Delsarte–Yudin bounds for 25 quaternionic lines on ℍP² with the logarithmic repulsion −ln r

N = 25 lines in quaternionic 3-space act as classical particles. Unit vectors x and y have the distance r = √(1 − |⟨x,y⟩|²). The energy E sums −ln r over all 300 pairs, and E₀ is its minimum.

Bounds are rounded outwards (lower ones down, upper ones up). Gaps come from the printed bounds, and shares of the gap are rounded so that they add up.

With t = |⟨x,y⟩|², a pair has f(t) = −½ ln(1 − t). The zonal polynomials of ℍP² are P₁ = (3t − 1)/2, P₂ = (28t² − 21t + 3)/10, P₃ = (30t³ − 36t² + 12t − 1)/5, P₄ = (99t⁴ − 165t³ + 90t² − 18t + 1)/7, … By the addition theorem, each structure factor S_k = 1 + (2/25) Σ_pairs P_k(t) is a sum of squares. For h = Σ c_k P_k,
E = 312.5 c₀ − 12.5 h(1) + Σ_pairs (f − h) + 12.5 Σ_(k≥1) c_k S_k,
so E₀ ≥ 312.5 c₀ − 12.5 h(1) if h ≤ f and c₁, c₂, … ≥ 0.

Where should h touch f? The uniform moments are ⟨t^j⟩ = 1/3, 1/7, 1/14, … If S₁ to S_m vanished, a particle's 24 partners would have Σ t^j = 25⟨t^j⟩ − 1 = 22/3, 18/7, 11/14, … up to j = m. Rule m, the Gauss or Radau quadrature for these sums, puts w partners at each root t of a polynomial. As f's derivatives are nonnegative, its Hermite interpolant there is an h ≤ f. Each has c_k ≥ 0, and proves E₀ ≥ 12.5 Σ w f. The last column is the rule's own 1 + Σ w P_(m+1)(t), which no real configuration can make negative. All entries are calculated from the unrounded t and w.
m | polynomial | t (w) | f(t) | lower bound | S_(m+1)
1 | 36t − 11 | 11/36 (24) | 0.1823 | 54.69 | −0.93
2 | t(77t − 27) | 0 (3.09), 0.351 (20.91) | 0, 0.2159 | 56.438 | 0.70
At m = 3, 28t² − 3 has a root outside (0, 1). Rule 2 has S₄ = 1.9, S₅ = 0.44, S₆ = 1.2, S₇ = 0.92, S₈ = 1.2, and nothing negative up to k = 14, so by duality those degrees add nothing.

For an explicit h of degree 2, round the nodes to 0, 0.35, 0.35 (doubled where h is tangent). Calculated unrounded and shown to 5 decimals, f's divided differences are
order 0: 0, 0.21539, 0.21539
order 1: 0.6154, 0.76923
order 2: 0.4395
h = 0.6154t + 0.4395t(t − 0.35)
= 0.46158t + 0.4395t²
= 0.21665 + 0.52747 P₁ + 0.15697 P₂.
Here f − h = t(t − 0.35)² f⁽³⁾(ξ)/6 ≥ 0, h(1) = 0.9011 and E₀ ≥ 56.43.

The best of 1000 numerical descents has, numerically, 10 kinds of site, with t from 4×10⁻⁵ to 0.419. Its verified energy gives 56.438 ≤ E₀ ≤ 56.582. Random positions average 67.50, so the correlation energy (the amount that the upper bound saves) is 10.92. Relative to the correlation energy, the gap is 17% at degree 1 and 1.3% at 2.

Of the remaining gap of 0.144, Σ (f − h) supplies 93.9% (all shares are uncertified, and from unrounded values). Here the trial's pairs are assigned to the relaxed optimum's nearest shell in t:
r | partners, relaxed | partners, trial | share of gap
0.806 | 20.9 | 20.08 | 51.7%
1.000 | 3.09 | 3.92 | 42.2%
The S_k supply 6.1%. Forbidding P_k at degree 2 adds the last column to the relative gap. A 0 means zero within the solvers' tolerance.
k | c_k | relaxed S_k | trial S_k | share of gap | loss
1 | 0.528 | 0 | 1.6×10⁻⁵ | 0.1% | 517%
2 | 0.157 | 0 | 0.0044 | 6.0% | 16%

No slack term can exceed the gap, so a ground state has every r ≥ 0.45 (by interval bounds on the last f − h; the trial's least is 0.762) and S₁ ≤ 0.144/(12.5c₁) ≤ 0.022.